Inner projections for two electrons on a sphere

Two electrons on the surface of a sphere in ℝ³ have H = −½(∇₁² + ∇₂²) + V, with V = 10/r along the chord r, for unit radius. For a radius of 10 bohr the energy is E/100 hartree. E is the second level of symmetry ³Pᵉ, whose states are functions of r times x₁y₂ − x₂y₁.

Bounds are rounded outwards (lower ones down, upper ones up). Gaps come from the printed numbers.

Write the state as f(r) times the free state with orbital momenta 1 and 1. On f, H = 2 + K + V, and means ⟨…⟩ have the weight r³(4 − r²) on [0, 2]. Here Krᵏ = ¼k(k + 6) rᵏ − k(k + 2) rᵏ⁻², so Kr = −3/r + (7/4)r, Kr² = −8 + 4r² and Kr³ = −15r + (27/4)r³. Its levels are 0, 4, 10, 18, 28, … ⟨Krᵏ⟩ = 0 and ⟨r⟩ = 48/35 give ⟨r⁻¹⟩ = 4/5, ⟨r²⟩ = 2, ⟨r³⟩ = 64/21, ⟨r⁴⟩ = 24/5, ⟨r⁵⟩ = 256/33, ⟨r⁶⟩ = 64/5 and ⟨r⁷⟩ = 3072/143.

Schwarz's inequality gives V ≥ |g⟩⟨g|/⟨g²/V⟩ for any g. Choosing g = (K − ε)f makes this weaker repulsion solvable: it lifts as many of K's levels above ε as the quadratic form G = ⟨fg⟩ + ⟨g²/V⟩ has negative directions. Try f = 1 − (1/2)r², with Kf = 4 − 2r² and 1/V = r/10:
⟨f²⟩ = ⟨1 − r² + (1/4)r⁴⟩ = 1 − 2 + 6/5 = 1/5
⟨rf²⟩ = ⟨r − r³ + (1/4)r⁵⟩ = 48/35 − 64/21 + 64/33 = 304/1155.
So G = (152/5775)(ε − 4)² − (1/5)(ε − 4), negative from 4.000 to 11.599. K's next level is 10, so this proves only E − 2 ≥ 10.

At ε = 12.494, two of three levels must be lifted:
f = 1 + 2.18r − 4.65r² + 1.76r³
g = −6.54/r + 24.706 − 49.82192r + 39.4971r² − 10.10944r³
⟨fg⟩ ≈ −0.4478
⟨g²/V⟩ ≈ 0.2049;
f = 1 − 2.17r + 9.56r² − 5.35r³
g = 6.51/r − 88.974 + 103.56448r − 81.20264r² + 30.7304r³
⟨fg⟩ ≈ −50.7594
⟨g²/V⟩ ≈ 50.7534.
G ≈ [[−0.2429, −0.000151], [−0.000151, −0.0060]] is negative definite, so E − 2 ≥ 12.494. Bazley's projection on 2, 3, 4, 8 and 16 of K's eigenfunctions gives 10.000, 12.5011, 12.5014, 12.50379 and 12.504325.

Building f from the first n of 1, r, r², …, with Rayleigh–Ritz in the same, encloses E − 2. Gaps are relative to V's shift of this level, about 8.50.
n | lower | upper | gap | time
3 | 9.99 | 12.83 | 33% | 10 ms
4 | 12.494 | 12.513 | 0.22% | 20 ms
6 | 12.504413276 | 12.504413297 | 2.5×10⁻⁷% | 20 ms
So 14.504413276 ≤ E ≤ 14.504413297.